Sharing out the kinetic energy in LiH₈¹⁰⁺ as a capped square antiprism

Nuclei 1–4 (charge 1) are at height z = 0.36, 0.42 from the z axis, at azimuths 0°, 90°, 180° and 270°; nuclei 5–8 (charge 1) are at height z = −0.36, 0.42 from the z axis, at azimuths 45°, 135°, 225° and 315°; nucleus 9 (charge 3) is at (0,0,0.84). They are held fixed. An electron in ℝ³, at distances r₁, …, r₉ from them, has H = −½Δ − 1/r₁ − … − 1/r₈ − 3/r₉ in atomic units. How well do fragments of fewer than 9 nuclei bound its ground energy E from below?

Bounds are rounded outwards (lower ones down, upper ones up). Gaps, and the percentages of them closed, come from the printed bounds.

The point group C₄v makes the sites within {1–4} and {5–8} equivalent. The distances are
site | to 1–4 | to 5–8 | to 9
1 | 0.594 (×2), 0.84 | 0.789 (×2), 1.06 (×2) | 0.638
5 | 0.789 (×2), 1.06 (×2) | 0.594 (×2), 0.84 | 1.27
9 | 0.638 (×4) | 1.27 (×4) | –

If H is an average of Hamiltonians with charges on fewer sites, E is at least the average of their ground energies, since H's ground state is a trial state for each of these fragments. If each fragment's weight is shared among its images under C₄v, it's enough to match the total charges 4 on {1–4}, 4 on {5–8} and 3 on {9}. Single atoms do best with charge 11 each and the weights 4/11, 4/11 and 3/11, which gives E ≥ −60.5. For more sites, a search with linear programs picks weights, and charges in steps of 0.5. Beyond pairs it skips some sets of sites, favouring the most spread out. Pairs are certified in spheroidal coordinates, larger fragments by Birman–Schwinger.

With nearest-neighbour pairs:
−½Δ − 5.5/r₁ − 5.5/r₂ (sites 0.594 apart) ≥ −26.46, weight 1/11
−½Δ − 5.5/r₁ − 5.5/r₉ (sites 0.638 apart) ≥ −25.59, weight 6/11
−½Δ − 5.5/r₅ − 5.5/r₆ (sites 0.594 apart) ≥ −26.46, weight 4/11
The charges add up: (1/11)(11) + (6/11)(5.5) = 4 on {1–4}; (4/11)(11) = 4 on {5–8}; (6/11)(5.5) = 3 on {9}. So E ≥ −(1/11)(26.46) − (6/11)(25.59) − (4/11)(26.46) ≥ −25.99.

With all pairs:
−½Δ − 5.5/r₁ − 5.5/r₃ (sites 0.84 apart) ≥ −22.63, weight 3/11
−½Δ − 5.5/r₁ − 5.5/r₆ (sites 1.06 apart) ≥ −20.74, weight 2/11
−½Δ − 5.5/r₅ − 5.5/r₉ (sites 1.27 apart) ≥ −19.63, weight 6/11
The charges add up: (3/11)(11) + (2/11)(5.5) = 4 on {1–4}; (2/11)(5.5) + (6/11)(5.5) = 4 on {5–8}; (6/11)(5.5) = 3 on {9}. So E ≥ −(3/11)(22.63) − (2/11)(20.74) − (6/11)(19.63) ≥ −20.65.

With triples:
−½Δ − 3.5/r₁ − 4/r₃ − 3/r₅ (sites 0.84, 0.789, 1.06 apart) ≥ −16.23, weight 1/8
−½Δ − 3.5/r₁ − 4/r₃ − 3.5/r₅ ≥ −16.98, weight 1/16
−½Δ − 3/r₁ − 4/r₆ − 3.5/r₉ (sites 1.06, 0.638, 1.27 apart) ≥ −15.24, weight 1/2
−½Δ − 3.5/r₁ − 4.5/r₆ − 4/r₉ ≥ −18.46, weight 5/16
The charges add up: (1/8)(7.5) + (1/16)(7.5) + (1/2)(3) + (5/16)(3.5) = 4 on {1–4}; (1/8)(3) + (1/16)(3.5) + (1/2)(4) + (5/16)(4.5) = 4 on {5–8}; (1/2)(3.5) + (5/16)(4) = 3 on {9}. So E ≥ −(1/8)(16.23) − (1/16)(16.98) − (1/2)(15.24) − (5/16)(18.46) ≥ −16.48.

With quadruples:
−½Δ − 3.5/r₁ − 3.5/r₃ − 0.5/r₅ − 0.5/r₇ (sites 0.84, 0.789, 1.06, 1.06, 0.789, 0.84 apart) ≥ −12.44, weight 1/5
−½Δ − 3/r₁ − 2/r₆ − 2/r₇ − 3.5/r₉ (sites 1.06, 1.06, 0.638, 0.594, 1.27, 1.27 apart) ≥ −15.13, weight 2/5
−½Δ − 3.5/r₁ − 2.5/r₆ − 3/r₇ − 4/r₉ ≥ −19.35, weight 2/5
The charges add up: (1/5)(7) + (2/5)(3) + (2/5)(3.5) = 4 on {1–4}; (1/5)(1) + (2/5)(4) + (2/5)(5.5) = 4 on {5–8}; (2/5)(3.5) + (2/5)(4) = 3 on {9}. So E ≥ −(1/5)(12.44) − (2/5)(15.13) − (2/5)(19.35) ≥ −16.28.

All 9 nuclei together, with 13 Sturmian shells each, give −14.841 ≤ E ≤ −14.816 in 1.1 s. Gaps are measured from −14.816.
fragments | site sets tried | lower | gap/(−E) | previous gap closed | added time
atoms | 3 | −60.5 | 308% | – | –
nearest-neighbour pairs | 3 | −25.99 | 75% | 76% | 0.1 s
all pairs | 8 | −20.65 | 39% | 48% | 0.3 s
triples | 7 | −16.48 | 11% | 71% | 29 s
quadruples | 6 | −16.28 | 9.9% | 12% | 19 s

By weight, the chosen pairs are 1.11 apart, against 0.848 over all 36 pairs. Searching again without one pair and its equivalents takes −20.65 to −23.89 for {5,9}, −21.70 for {1,3} and −21.00 for {1,6}. The pair bound lets each fragment choose its own state, with these uncertified moments:
state | ⟨−½Δ⟩ | ⟨1/r⟩ at 1–4 | ⟨1/r⟩ at 5–8 | ⟨1/r⟩ at 9
{1,3}, charges 5.5, 5.5 | 13.2 | 3.26 | – | –
{1,6}, charges 5.5, 5.5 | 13.8 | 3.14 | 3.14 | –
{5,9}, charges 5.5, 5.5 | 14.4 | – | 3.09 | 3.09
all 9 | 4.5 | 1.85 | 1.06 | 2.57
On average they pay 14.0 of kinetic energy for 34.7 of attraction, where the real state pays 4.5 for 19.3.